Bazley's bounds for two particles on a 3-sphere, with inverse-quartic repulsion

Two spin-½ fermions on the surface of a 3-sphere in ℝ⁴ have H = −½(∇₁² + ∇₂²) + V, with V = 3/r⁴ along the chord r, for unit radius. E is the second level of symmetry ¹P°, whose states are functions of r times z₁ + z₂.

Bounds are rounded outwards (lower ones down, upper ones up). Gaps come from the printed numbers.

Write the state as f(r) times the free state with orbital momenta 0 and 1. On f, H = 3/2 + K + V, and means ⟨…⟩ have the weight r²(4 − r²)^(3/2) on [0, 2]. Here Krᵏ = ¼k(k + 6) rᵏ − k(k + 1) rᵏ⁻², so Kr² = −6 + 4r². ⟨Krᵏ⟩ = 0 gives ⟨r²⟩ = 3/2, ⟨r⁴⟩ = 3, ⟨r⁶⟩ = 7 and ⟨r⁸⟩ = 18.

K has eigenfunctions f₀ = 1 and f₁ = 1 − (2/3)r², at 0 and 4, and ⟨f₁²⟩ = ⟨1 − (4/3)r² + (4/9)r⁴⟩ = 1 − 2 + 4/3 = 1/3. If P projects on the first n, Schwarz's inequality gives Bazley's V ≥ P(PV⁻¹P)⁻¹P. K plus this smaller operator is an n × n matrix with all other levels untouched, so its levels are lower bounds. V⁻¹ = r⁴/3 needs
⟨f₀|r⁴|f₀⟩ = ⟨r⁴⟩ = 3
⟨f₀|r⁴|f₁⟩ = ⟨r⁴ − (2/3)r⁶⟩ = 3 − 14/3 = −5/3
⟨f₁|r⁴|f₁⟩ = ⟨r⁴ − (4/3)r⁶ + (4/9)r⁸⟩ = 3 − 28/3 + 8 = 5/3.
Normalized, V⁻¹ ≈ [[1.000, −0.9623], [−0.9623, 1.667]], which is inverted before rounding.
For n = 2, inverting and adding K gives [[2.250, 1.299], [1.299, 5.350]], with second eigenvalue 3.8 + √(1.55² + 1.299²) ≈ 5.822 < 10, so E − 3/2 ≥ 5.822.

Against the weight's r², ⟨r⁻⁴⟩ diverges, so first-order theory gives no upper bound. Here are the bounds on E − 3/2, with gaps relative to V's shift of this level, about 4.12.
n | lower | below the final upper bound
2 | 5.822 | 56%
3 | 7.873 | 6.0%
4 | 8.083 | 0.85%
8 | 8.105 | 0.32%
16 | 8.118131 | 0.00082%
32 | 8.118164656 | 1.9×10⁻⁶%
Inner projections and Rayleigh–Ritz on 24 powers of r, odd ones included and the trial ones starting at r (0.30 s), give 8.1181647252 ≤ E − 3/2 ≤ 8.1181647324. Altogether 9.6181647252 ≤ E ≤ 9.6181647324.